The hyperfine ground state of an organic radical with 9 nuclei

A spin 1/2, S₁, has H = Σ A S₁·I (model values, MHz) with 2 × ²H (I = 1, A = 60), 4 × ¹⁴N (I = 1, A = 5), 1 × ¹H (I = 1/2, A = 3) and 2 × ¹H (I = 1/2, A = −20). Bound the lowest energy E₀.

Bounds are rounded outwards (lower ones down, upper ones up), term by term in the sums for δ. Errors come from the printed bounds.

E₀ is at least the sum of the minima of H's parts, and for spins a ≤ b a dot product lies between −a(b+1) and ab. Nucleus by nucleus, E₀ ≥ −2×60×(1/2)×(1 + 1) − 4×5×(1/2)×(1 + 1) − 3×(1/2)×(1/2 + 1) − 2×20×(1/2)×(1/2) = −152.25.

Call the groups' total spins S₂ to S₅. A star of bonds has no sign problem, so by Perron–Frobenius the ground state has each at its largest size, K = 2×1 = 2 for S₂, 4×1 = 4 for S₃, 1/2 for S₄ and 2×1/2 = 1 for S₅. Lieb–Mattis gives its total spin, S = |2 + 4 + 1/2 − 1 − 1/2| = 5. The collinear state gives E₀ ≤ −(1/2)×(60×2 + 5×4 + 3×1/2 + 20×1) = −80.75, and group by group E₀ ≥ −60×(1/2)×(2 + 1) − 5×(1/2)×(4 + 1) − 3×(1/2)×(1/2 + 1) − 20×(1/2)×1 = −114.75.

Slice the couplings into nested layers, each with one coupling to a sum of spins S(…):
  55 S₁·S₂ ≥ −55×(1/2)×(2 + 1) = −82.5
  2 S₁·S(2,3) ≥ −2×(1/2)×(6 + 1) = −7
  3 S₁·S(2,3,4) ≥ −3×(1/2)×(13/2 + 1) = −11.25
  −20 S₁·S₅ ≥ −20×(1/2)×1 = −10
So E₀ ≥ −110.75.

The negative couplings give at least −10, and the positive ones can be treated better. For spin 1/2 and A > 0 the ground state has every group up and the central spin down, mixed with single flip-flops. Its energy is −ΣAK/2 − δ, where the secular equation reads δ = Σ A²K/(2ΣAK + 2δ − A). Here 2ΣAK = 283 and A²K = 60²×2 = 7200, 5²×4 = 100, 3²×1/2 = 4.5. The right side falls with δ, so upper and lower bounds alternate, starting from half the largest A:
  δ ≤ 30 gives δ ≥ 7200/283 + 100/338 + 4.5/340 ≥ 25.44 + 0.29 + 0.01 = 25.74
  δ ≥ 25.74 gives δ ≤ 7200/274.48 + 100/329.48 + 4.5/331.48 ≤ 26.24 + 0.31 + 0.02 = 26.57
  δ ≤ 26.57 gives δ ≥ 7200/276.14 + 100/331.14 + 4.5/333.14 ≥ 26.073 + 0.301 + 0.013 = 26.387
  δ ≥ 26.387 gives δ ≤ 7200/275.774 + 100/330.774 + 4.5/332.774 ≤ 26.109 + 0.303 + 0.014 = 26.426
So E₀ ≥ −10 − (283/4 + 26.426) = −107.176.

From above, couple spins of sizes a and b to c (a ⊗ b → c), step by step. In a coupled state Sᵢ acts as gᵢS(X) (projection theorem), with g = 1 at first. Joining X to Y adds the energy G times the product S(X)·S(Y), where G = Σ A gᵢgⱼ over the bonds between them:
  S₁ with S₂, 1/2 ⊗ 2 → 3/2: product (3.75 − 0.75 − 6)/2 = −1.5, G = 60, energy −90; g scales by (0.75 − 1.5)/3.75 = −1/5 and 6/5.
  S(1,2) with S₄, 3/2 ⊗ 1/2 → 2: product (6 − 3.75 − 0.75)/2 = 0.75, G = 3×(−1/5) = −0.6, energy −0.45; g scales by (3.75 + 0.75)/6 = 3/4 and 1/4.
  S(1,2,4) with S₅, 2 ⊗ 1 → 1: product (2 − 6 − 2)/2 = −3, G = −20×(−3/20) = 3, energy −9; g scales by (6 − 3)/2 = 3/2 and −1/2.
  S(1,2,4,5) with S₃, 1 ⊗ 4 → 5: product (30 − 2 − 20)/2 = 4, G = 5×(−9/40) = −1.125, energy −4.5.
So E₀ ≤ −90 − 0.45 − 9 − 4.5 = −103.95, with S = 5.

Diagonalizing 24 states certifies −106.26 ≤ E₀ ≤ −106.25 MHz. Measured from the upper end, and relative to the 25.5 that it gains below the collinear state, the errors are 180% for nuclei, 33% for groups, 18% for layers, 3.6% for δ and 9.0% for the coupled state. At total Sᶻ = 5, ⟨Sᶻ⟩ ≈ −0.313 for S₁, 1.612 for S₂, 3.954 for S₃, 0.498 for S₄ and −0.751 for S₅.